Lehmann's bounds on two ¹A₁ levels of Li₂H₂⁶⁺ (T shape, R = 1.25 bohr)

Two electrons move in the continuum around fixed nuclei: Li(1), Li(2) and H(2) are each a distance R from H(1), with Li(1) and Li(2) opposite and H(2) at right angles to them, where R = 1.25. In atomic units Ĥ = h₁ + h₂ + 1/r₁₂, with h = −∇²/2 − 1/r_H(1) − 3/r_Li(1) − 3/r_Li(2) − 1/r_H(2). Energies omit the nuclear repulsion, 1/1.25 + 2·3/1.25 + 2·3/1.768 + 9/2.5 ≈ 12.594. The point group is C2v, with H(1) at (0, 0, −0.16), Li(1) at (0, 1.25, −0.16), Li(2) at (0, −1.25, −0.16) and H(2) at (0, 0, 1.09). In the sector ¹A₁ (totally symmetric), the levels are E₀ ≤ E₁ ≤ …, with each multiplet counted once. Enclose the lowest few together.

Energy bounds are rounded outwards (lower ones and ρ down, upper ones up), and certified gaps are rounded up. The height above E₀ and its percentage come from the printed bounds.

The states of h below −1.51 are counted by the eigenvalues above 1 of its Birman–Schwinger kernel. Expanding that in 2024 Sturmians, with a bound on the rest, shows that eigenvalue number 29 is at most 0.983, so there are only 28: 11×a₁ + 8×b₂ + 6×b₁ + 3×a₂. Gaussian orbitals |i⟩ approximate those, and 2×a₁ + b₁ + 3×b₂ + a₂ more allow for correlation. Bounds on their residuals prove h ≥ Σ eᵢ|i⟩⟨i| − 1.51(1 − P), where P projects on all 35. These are the main ones used below, with their radius about the centre of charge, their mean inverse distance from each kind of centre (which shows where they sit) and their e:

orbital | √⟨r²⟩ | ⟨1/r_H(1)⟩ | ⟨1/r_Li(1)⟩ | ⟨1/r_H(2)⟩ | e
1a₁ | 1.28 | 0.94 | 1.61 | 0.61 | −7.208
1b₂ | 1.33 | 0.83 | 1.72 | 0.58 | −7.074
2a₁ | 1.07 | 1.47 | 0.93 | 0.99 | −4.938
3a₁ | 1.40 | 0.97 | 0.66 | 1.00 | −4.023
2b₂ | 1.7 | 0.65 | 0.69 | 0.69 | −3.211
4a₁ | 2.0 | 0.69 | 0.59 | 0.55 | −3.110
3b₂ | 2.3 | 0.60 | 0.65 | 0.46 | −2.850

Without repulsion a configuration has its bare energy, the sum of its e. A state with an electron outside P is only known to lie above −7.208 − 1.51 = −8.718, a ceiling on every bound from these orbitals. Bazley's projection restores part of the repulsion: by Cauchy–Schwarz, 1/r₁₂ is at least the operator that is (Q r₁₂ Q)⁻¹ on a set Q of configurations and 0 elsewhere, so that replacement lowers every level.

Alone in Q, a configuration is lifted by 1/⟨r₁₂⟩, which is less than its true ⟨1/r₁₂⟩, while the others stay at their bare energies. The lowest few are:

sector | configuration | bare | ⟨r₁₂⟩ | bare + 1/⟨r₁₂⟩ | ⟨1/r₁₂⟩
¹A₁ | (1a₁)² | −7.208 − 7.208 = −14.416 | 1.558 | −13.77 | 1.09
¹A₁ | (1b₂)² | −7.074 − 7.074 = −14.148 | 1.602 | −13.52 | 1.16
¹A₁ | 1a₁ 2a₁ | −7.208 − 4.938 = −12.146 | 1.485 | −11.47 | 0.977
¹A₁ | 1a₁ 3a₁ | −7.208 − 4.023 = −11.231 | 1.735 | −10.65 | 0.728
¹A₁ | 1a₁ 4a₁ | −7.208 − 3.110 = −10.318 | 2.196 | −9.86 | 0.600
¹A₁ | 1b₂ 2b₂ | −7.074 − 3.211 = −10.285 | 1.975 | −9.78 | 0.719
¹A₁ | 1b₂ 3b₂ | −7.074 − 2.850 = −9.924 | 2.306 | −9.49 | 0.675

That projection supplies a ρ ≤ Eₙ. Take the lowest n Ritz functions ψ of K correlated Gaussians, with upper bounds λ and residuals r = (Ĥ − λ)ψ. If their matrix of (Ĥ − x)(Ĥ − ρ) has k negative eigenvalues, then at least k levels lie between x and ρ, so Eₙ₋ₖ > x. That is Lehmann's bound. Even with half its kinetic energy, h is certified to stay above −14. So with T the electrons' kinetic energy and any s > 0, Ĥ + c ≥ (T + s)/2 for c = 28 + s/2. Dividing the product by Ĥ + c gives a weighted bound, in which (ρ + c)μ takes the place of ‖r‖² when x is near λ, for a certified μ ≥ 2⟨r|(T + s)⁻¹|r⟩. For comparison, "one by one" estimates the gap from applying that to single functions from the top down, each taking as its ρ the better of the result for the level above and Bazley's bound on it.

¹A₁ has 13·14/2 (a₁⊗a₁) + 11·12/2 (b₂⊗b₂) + 7·8/2 (b₁⊗b₁) + 4·5/2 (a₂⊗a₂) = 195 configurations. With Q made from the lowest orbitals:

orbitals | size of Q | E₀ ≥ | E₁ ≥ | E₂ ≥
1 | 1 | −14.148 | −13.775 | −12.146
2 | 2 | −13.882 | −12.952 | −12.146
3 | 4 | −13.875 | −12.913 | −11.382
4 | 7 | −13.874 | −12.910 | −11.378
6 | 10 | −13.873 | −12.905 | −11.370
9 | 18 | −13.870 | −12.887 | −11.358
13 | 35 | −13.869 | −12.866 | −11.324
28 | 129 | −13.868 | −12.853 | −11.311
31 | 157 | −13.867 | −12.837 | −11.306
35 | 195 | −13.865 | −12.775 | −11.281

Take n = 2, ρ = −11.281, s = 5 and c = 30.5. In brackets is each Ritz value's gap to its weighted lower bound, with both rounded outwards:

K | λ₀ | λ₁ | seconds
8 | −13.780 (1.014) | −12.549 (1.983) | 0.3
16 | −13.833 (0.186) | −12.603 (0.588) | 0.7
32 | −13.843 (0.049) | −12.620 (0.145) | 1.6
64 | −13.8457 (0.0049) | −12.624 (0.017) | 4.5
128 | −13.84599 (0.00065) | −12.6249 (0.0019) | 15
256 | −13.846019 (0.000077) | −12.62494 (0.00027) | 58

At K = 256, the certified gaps compare with the estimates from the matrix's diagonal alone:

level | ‖r‖²/(ρ − λ) | unweighted gap | μ(ρ + c)/(ρ − λ) | weighted gap | one by one
E₀ | 0.577/2.565019 ≈ 0.22 | 0.23 | 1.00×10⁻⁵·19.219/2.565019 ≈ 7.5×10⁻⁵ | 0.000077 | 0.00015
E₁ | 0.540/1.34394 ≈ 0.40 | 0.41 | 1.78×10⁻⁵·19.219/1.34394 ≈ 0.00025 | 0.00027 | 0.00025

level | leading configurations (uncertified) | best enclosure | height above E₀
E₀ | (1a₁)² 61%, (1b₂)² 38% | [−13.846096, −13.846019] | —
E₁ | (1b₂)² 57%, (1a₁)² 36% | [−12.62521, −12.62494] | [1.220809, 1.221156] (±0.014%)